BHe⁶⁺ at a bond length of 0.6, lowest π state: a lower bound from the local energy of a combination of Slater functions

An electron moves around these fixed nuclei, with positions (x, y, z) in bohr:
  1: charge 5 at (0, 0, −0.036)
  2: charge 2 at (0, 0, 0.564)
E is the lowest level that is odd in x. In atomic units, without the constant repulsion between the nuclei, H = −∇²/2 + V, where V is the sum over the nuclei of −(charge)/(distance from the nucleus). The lowest such state is χ = x times a positive function, as it has no nodes beyond those that its symmetry forces. Since ∇²χ = 0, ∇²(χf) = χΔf, where Δf = ∇²f + 2∇χ·∇f/χ.
A variational calculation with many Gaussians gives E ≈ −5.369 (computed). The task is to prove a lower bound without a basis set.

Terms that are alike share a coefficient, and are written as sums:
  Σ is over all the nuclei
  Σ_A is over nucleus 1
  Σ_B is over nucleus 2
  Σ_K is over the pair (1, 2), 0.60 apart
Inside a sum, a is the electron's distance from the first nucleus and b from the second. So |∇a| = 1 and Δa = 4/a, and c = ∇a·∇b is the cosine of the angle between the directions to the two nuclei. Also r² = x² + y² + z².

For a positive function P, which may have cusps but no kink across a surface, the local energy of φ = χP is
  W = Hφ/φ = V − ΔP/(2P).
For any state ψ of this symmetry, integration by parts gives ⟨ψ|H − W|ψ⟩ = ∫|∇ψ − ψ∇φ/φ|²/2 ≥ 0, so E ≥ inf W (Barta's inequality). If P is a linear combination of fixed functions, W ≥ a given bound is one linear constraint on the coefficients for each point, so the best bound comes from linear programs, and needs no integrals. Only a few constraints are active. Adding a multiple of f to P changes W at the rate ((V − W)f − Δf/2)/P. The sum of these rates, weighted by the active constraints' Lagrange multipliers, is the rate at which the best bound starts to change, so it gives the coefficient's sign. The exception is an f that outgrows P far away, as a negative coefficient would then make P negative. Limits are for ε → 0⁺. Where W diverges, the constraint is that its leading coefficient is not negative, and the rates are those of that coefficient. The rates use the printed coefficients. Multipliers and optimized values are only computed. The multipliers add up to 1, apart from those where W diverges, and negligible ones are left out. “Proved” means that P > 0 and W ≥ the bound were verified for all configurations by interval arithmetic on boxes, with 1/r as a coordinate far away, and with each pole bounded through its coefficient. Proved bounds are rounded down, and the gaps and their percentages come from the bounds and E as printed.

Far away, W tends to −k²/2 if P falls off as exp(−kr), so the bound can only approach E if k ≤ √(−2E) ≈ 3.28. Start with equal orbitals on all the nuclei, P = Σ(exp(−2.8a)). At a nucleus, W has a pole with coefficient 5.6/P minus the charge. For one nucleus of each kind:
  nucleus 1: P ≈ 1.186, coefficient −0.278
  nucleus 2: P ≈ 1.186, coefficient 2.722
A negative pole leaves W unbounded below, so this gives no bound.

Each new term comes from a scan of simple ones, with exponents and constants sized from the variational calculation. Every candidate in turn is added, with all the coefficients roughly optimized, and is set aside if that fails or makes them very large. One of the rest is picked by how close its bound comes to the computed E, with a penalty for a long formula. The other candidates shown are sampled afterwards, favouring those that gain, but leaving out any that beat it or nearly tie. Pairs of the candidates shown are tried too, though some may be skipped. A pair is kept only if it looks clearly better than those tried that include the term picked and have no tiny coefficient. The search also tries dropping a term that it added earlier. These tries are reported only when they are adopted.

Round 1. About 50 candidates are tried for a term βf, including these:
  f = Σ_K(a² exp(−2.8b)), Δf = Σ_K((10 − 11.2a²/b + 7.84a² − 11.2ac) exp(−2.8b)). It outgrows P far away, so β ≥ 0.
  f = Σ_K(b exp(−2.8a)), Δf = Σ_K((4/b − 11.2b/a + 7.84b − 5.6c) exp(−2.8a)). It outgrows P far away, so β ≥ 0.
  f = z² exp(−2.8√(0.5 + r²))/(0.5 + r²), Δf = (2/(0.5 + r²) − 25.2z²/((0.5 + r²)√(0.5 + r²)) − 18z²/(0.5 + r²)² + 7.84r²z²/(0.5 + r²)² + 14r²z²/((0.5 + r²)²√(0.5 + r²)) + 8r²z²/(0.5 + r²)³) exp(−2.8√(0.5 + r²)).
  f = Σ_K(exp(−2.8a − 1.4b)), Δf = Σ_K((−11.2/a − 5.6/b + 1.96(5 + 4c)) exp(−2.8a − 1.4b)).
  f = Σ_K(exp(−2.8a)/(0.5 + b)), Δf = Σ_K((−11.2/(a(0.5 + b)) + 7.84/(0.5 + b) − 4/(b(0.5 + b)²) + 5.6c/(0.5 + b)² + 2/(0.5 + b)³) exp(−2.8a)).
With all the coefficients optimized again:
  f | best β | bound
  Σ_K(a² exp(−2.8b)) | no bound
  Σ_K(b exp(−2.8a)) | 0.92 | −13.8
  z² exp(−2.8√(0.5 + r²))/(0.5 + r²) | no bound
  Σ_K(exp(−2.8a − 1.4b)) | 3.1 | −6.0
  Σ_K(exp(−2.8a)/(0.5 + b)) | 4.6 | −5.8
Keep Σ_K(exp(−2.8a)/(0.5 + b)), so that P = Σ(exp(−2.8a)) + β Σ_K(exp(−2.8a)/(0.5 + b)).
With β = 5, E ≥ −5.82 is proved, which leaves a gap of 0.45 to the computed E.
At the optimum, the active constraint is:
  (1) (0.7, 0, 0.2), 0.74 from nucleus 1: multiplier 1

Round 2. About 50 candidates are tried for a term γf, including these:
  f = Σ_B(exp(−2.8a)/(0.5 + a)), Δf = Σ_B((−11.2/(a(0.5 + a)) + 7.84/(0.5 + a) − 4/(a(0.5 + a)²) + 5.6/(0.5 + a)² + 2/(0.5 + a)³) exp(−2.8a)).
  f = Σ_A(a² exp(−4a)), Δf = Σ_A((10 − 32a + 16a²) exp(−4a)).
  f = Σ_K(exp(−2.24a − 0.56b)), Δf = Σ_K((−8.96/a − 2.24/b + 0.3136(17 + 8c)) exp(−2.24a − 0.56b)).
  f = exp(−2.8√(0.5 + r²)), Δf = (7.84r²/(0.5 + r²) + 2.8r²/((0.5 + r²)√(0.5 + r²)) − 14/√(0.5 + r²)) exp(−2.8√(0.5 + r²)).
  f = exp(−4√(0.5 + r²)), Δf = (16r²/(0.5 + r²) + 4r²/((0.5 + r²)√(0.5 + r²)) − 20/√(0.5 + r²)) exp(−4√(0.5 + r²)).
  f = exp(−2.8√(2 + r²)), Δf = (7.84r²/(2 + r²) + 2.8r²/((2 + r²)√(2 + r²)) − 14/√(2 + r²)) exp(−2.8√(2 + r²)).
With all the coefficients optimized again:
  f | rate at (1) | best γ | bound
  Σ_B(exp(−2.8a)/(0.5 + a)) | −0.13 | −0.38 | −5.75
  Σ_A(a² exp(−4a)) | 0.039 | 1.8 | −5.76
  Σ_K(exp(−2.24a − 0.56b)) | 0.077 | 3.1 | −5.68
  exp(−2.8√(0.5 + r²)) | 0.054 | 1.7 | −5.75
  exp(−4√(0.5 + r²)) | 0.029 | 4.1 | −5.71
  exp(−2.8√(2 + r²)) | −0.0016 | no gain (meaning under about 1% of what is left to gain)
Keep Σ_K(exp(−2.24a − 0.56b)), so that P = Σ(exp(−2.8a)) + β Σ_K(exp(−2.8a)/(0.5 + b)) + γ Σ_K(exp(−2.24a − 0.56b)).
With γ = 3 and β = 6, E ≥ −5.69 is proved, which leaves a gap of 0.32.
At the optimum, the active constraints are:
  (1) (0.7, 0, 0.3), 0.75 from nucleus 2: multiplier 0.76
  (2) (0, 0, −0.4), 0.36 from nucleus 1: multiplier 0.24

Round 3. About 50 candidates are tried for a term δf, including these:
  f = Σ_K(exp(−2.8a − 1.4b)).
  f = Σ_A(a exp(−2.8a)), Δf = Σ_A((4/a − 16.8 + 7.84a) exp(−2.8a)). It outgrows P far away, so δ ≥ 0.
  f = exp(−2.8√(0.5 + r²)).
  f = exp(−4√(2 + r²)), Δf = (16r²/(2 + r²) + 4r²/((2 + r²)√(2 + r²)) − 20/√(2 + r²)) exp(−4√(2 + r²)).
The rates are left out, because not all their weighted sums are reliable.
With all the coefficients optimized again:
  f | best δ | bound
  Σ_K(exp(−2.8a − 1.4b)) | no gain
  Σ_A(a exp(−2.8a)) | no gain
  exp(−2.8√(0.5 + r²)) | −4.0 | −5.62
  exp(−4√(2 + r²)) | −160 | −5.60
Keep exp(−4√(2 + r²)), so that P = Σ(exp(−2.8a)) + β Σ_K(exp(−2.8a)/(0.5 + b)) + γ Σ_K(exp(−2.24a − 0.56b)) + δ exp(−4√(2 + r²)).
With δ = −160, γ = 10.3 and β = 3, E ≥ −5.61 is proved, which leaves a gap of 0.24.

Round 4. So far k = 2.8. Try other values in P = Σ(exp(−ka)) + β Σ_K(exp(−ka)/(0.5 + b)) + γ Σ_K(exp(−0.8ka − 0.2kb)) + δ exp(−4√(2 + r²)), optimizing the coefficients for each:
  k = 2.3: −6.029
  k = 2.6: −5.703
  k = 2.8: −5.596
  k = 3: −5.506
  k = 3.2: −5.447
Keep k = 3.2, so that P = Σ(exp(−3.2a)) + β Σ_K(exp(−3.2a)/(0.5 + b)) + γ Σ_K(exp(−2.56a − 0.64b)) + δ exp(−4√(2 + r²)).
With δ = −10, γ = 9 and β = −0.99, E ≥ −5.449 is proved, which leaves a gap of 0.080.
At the optimum, the active constraints are:
  (1) (0.7, 0, 0.3), 0.75 from nucleus 2: multiplier 0.5
  (2) (0, 0, −0.6), 0.56 from nucleus 1: multiplier 0.47
  (3) (0, 0, 0.3), 0.26 from nucleus 2: multiplier 0.03

Round 5. About 50 candidates are tried for a term ηf, including these:
  f = z² exp(−4√(0.5 + r²)), Δf = (2 + 16r²z²/(0.5 + r²) + 4r²z²/((0.5 + r²)√(0.5 + r²)) − 36z²/√(0.5 + r²)) exp(−4√(0.5 + r²)).
  f = Σ_K((b − a) exp(−3.2b)), Δf = Σ_K((−4/a + 4/b − 19.2 + 12.8a/b − 10.24a + 10.24b + 6.4c) exp(−3.2b)).
  f = Σ_K(exp(−3.2a)/(2 + b)), Δf = Σ_K((−12.8/(a(2 + b)) + 10.24/(2 + b) − 4/(b(2 + b)²) + 6.4c/(2 + b)² + 2/(2 + b)³) exp(−3.2a)).
  f = Σ_B(a² exp(−10a)), Δf = Σ_B((10 − 80a + 100a²) exp(−10a)).
  f = Σ_K(a² exp(−3.2b)), Δf = Σ_K((10 − 12.8a²/b + 10.24a² − 12.8ac) exp(−3.2b)). It outgrows P far away, so η ≥ 0.
  f = z exp(−3.2√(0.5 + r²))/(0.5 + r²), Δf = (−22.4z/((0.5 + r²)√(0.5 + r²)) − 14z/(0.5 + r²)² + 10.24r²z/(0.5 + r²)² + 16r²z/((0.5 + r²)²√(0.5 + r²)) + 8r²z/(0.5 + r²)³) exp(−3.2√(0.5 + r²)).
With all the coefficients optimized again:
  f | rates at (1), (2), (3) | weighted sum | best η | bound
  z² exp(−4√(0.5 + r²)) | −0.0046, 0.059, −0.0075 | 0.025 | 0.44 | −5.444
  Σ_K((b − a) exp(−3.2b)) | 0.096, −0.023, 0.57 | 0.054 | 0.63 | −5.418
  Σ_K(exp(−3.2a)/(2 + b)) | −0.018, 0.025, 0.063 | 0.0046 | no gain
  Σ_B(a² exp(−10a)) | −0.0034, −0.00027, 0.018 | −0.0013 | −1.2 | −5.445
  Σ_K(a² exp(−3.2b)) | −0.18, −0.065, −0.85 | −0.15 | no gain
  z exp(−3.2√(0.5 + r²))/(0.5 + r²) | 0.055, −0.25, 0.075 | −0.088 | −0.032 | −5.445
Keep Σ_K((b − a) exp(−3.2b)), so that P = Σ(exp(−3.2a)) + β Σ_K(exp(−3.2a)/(0.5 + b)) + γ Σ_K(exp(−2.56a − 0.64b)) + δ exp(−4√(2 + r²)) + η Σ_K((b − a) exp(−3.2b)).
With η = 0.63, δ = −6, γ = 4.9 and β = −0.75, E ≥ −5.42 is proved, which leaves a gap of 0.051.
At the optimum, the active constraints are:
  (1) (0.7, 0, −0.1), 0.70 from nucleus 1: multiplier 0.481
  (2) (0, 0, −0.7), 0.66 from nucleus 1: multiplier 0.37
  (3) (0, 0, −0.35), 0.31 from nucleus 1: multiplier 0.14
  (4) (0, 0, 0.2), 0.24 from nucleus 1: multiplier 0.009
  (5) (ε, 0, 0.564), on nucleus 2: the coefficient of 1/ε in W, multiplier 0.0071

Round 6. About 50 candidates are tried for a term ζf, including these:
  f = Σ_K(b exp(−3.2a)), Δf = Σ_K((4/b − 12.8b/a + 10.24b − 6.4c) exp(−3.2a)). It outgrows P far away, so ζ ≥ 0.
  f = z² exp(−4√(0.5 + r²)).
  f = Σ_K((a − b)² exp(−1.6a − 1.6b)), Δf = Σ_K((8(a − b)/a − 6.4(a − b)²/a − 8(a − b)/b − 6.4(a − b)²/b + 4(1 − c) + 5.12(1 + c)(a − b)²) exp(−1.6a − 1.6b)).
  f = z² exp(−3.2√(0.5 + r²))/(0.5 + r²), Δf = (2/(0.5 + r²) − 28.8z²/((0.5 + r²)√(0.5 + r²)) − 18z²/(0.5 + r²)² + 10.24r²z²/(0.5 + r²)² + 16r²z²/((0.5 + r²)²√(0.5 + r²)) + 8r²z²/(0.5 + r²)³) exp(−3.2√(0.5 + r²)).
  f = Σ_K(exp(−3.2a − 1.6b)), Δf = Σ_K((−12.8/a − 6.4/b + 2.56(5 + 4c)) exp(−3.2a − 1.6b)).
With all the coefficients optimized again:
  f | rates at (1), (2), (3), (4), (5) | weighted sum | best ζ | bound
  Σ_K(b exp(−3.2a)) | 0.13, 0.66, 0.85, −1.6, −0.18 | 0.41 | 0.067 | −5.403
  z² exp(−4√(0.5 + r²)) | −0.031, 0.14, −0.00042, −0.019, −0.011 | 0.037 | no gain
  Σ_K((a − b)² exp(−1.6a − 1.6b)) | −0.0075, 0.11, 0.34, −0.49, 0.68 | 0.085 | 0.25 | −5.407
  z² exp(−3.2√(0.5 + r²))/(0.5 + r²) | −0.068, 0.40, 0.082, −0.033, −0.027 | 0.13 | 0.015 | −5.418
  Σ_K(exp(−3.2a − 1.6b)) | −0.075, −0.10, −0.019, 1.4, 0.11 | −0.062 | −0.61 | −5.396
Keep Σ_K(exp(−3.2a − 1.6b)), so that P = Σ(exp(−3.2a)) + β Σ_K(exp(−3.2a)/(0.5 + b)) + γ Σ_K(exp(−2.56a − 0.64b)) + δ exp(−4√(2 + r²)) + η Σ_K((b − a) exp(−3.2b)) + ζ Σ_K(exp(−3.2a − 1.6b)).
With ζ = −0.6, η = 0.6, δ = −5, γ = 6.2 and β = −0.47, E ≥ −5.397 is proved, which leaves a gap of 0.028.
At the optimum, the active constraints are:
  (1) (0.5, 0, 0.2), 0.55 from nucleus 1: multiplier 0.6
  (2) (0, 0, −0.8), 0.76 from nucleus 1: multiplier 0.4
  (3) (ε, 0, 0.564), on nucleus 2: the coefficient of 1/ε in W, multiplier 0.05

Round 7. About 45 candidates are tried for a term κf, including these:
  f = Σ_K(a² exp(−3.2b)). It outgrows P far away, so κ ≥ 0.
  f = exp(−4√(0.5 + r²)).
  f = z exp(−3.2√(2 + r²))/(2 + r²), Δf = (−22.4z/((2 + r²)√(2 + r²)) − 14z/(2 + r²)² + 10.24r²z/(2 + r²)² + 16r²z/((2 + r²)²√(2 + r²)) + 8r²z/(2 + r²)³) exp(−3.2√(2 + r²)).
  f = Σ_K(exp(−2a − 2b)), Δf = Σ_K((−8/a − 8/b + 8 + 8c) exp(−2a − 2b)).
With all the coefficients optimized again:
  f | rates at (1), (2), (3) | weighted sum | best κ | bound
  Σ_K(a² exp(−3.2b)) | −0.44, −0.055, 0.84 | −0.24 | no gain
  exp(−4√(0.5 + r²)) | 0.014, 0.039, −0.029 | 0.023 | 0.34 | −5.3915
  z exp(−3.2√(2 + r²))/(2 + r²) | 0.0012, −0.016, −0.0020 | −0.0058 | −0.52 | −5.3946
  Σ_K(exp(−2a − 2b)) | 0.072, −0.080, 0.32 | 0.027 | 0.50 | −5.3893
Keep Σ_K(exp(−2a − 2b)), so that P = Σ(exp(−3.2a)) + β Σ_K(exp(−3.2a)/(0.5 + b)) + γ Σ_K(exp(−2.56a − 0.64b)) + δ exp(−4√(2 + r²)) + η Σ_K((b − a) exp(−3.2b)) + ζ Σ_K(exp(−3.2a − 1.6b)) + κ Σ_K(exp(−2a − 2b)).
With κ = 0.5, ζ = −1.6, η = 0.59, δ = −4.4, γ = 6.7 and β = −0.057, E ≥ −5.39 is proved, which leaves a gap of 0.021.

In all, P = Σ(exp(−3.2a)) − 0.057 Σ_K(exp(−3.2a)/(0.5 + b)) + 6.7 Σ_K(exp(−2.56a − 0.64b)) − 4.4 exp(−4√(2 + r²)) + 0.59 Σ_K((b − a) exp(−3.2b)) − 1.6 Σ_K(exp(−3.2a − 1.6b)) + 0.5 Σ_K(exp(−2a − 2b))
gives E ≥ −5.39. The gap is 0.39% of the binding energy, −E.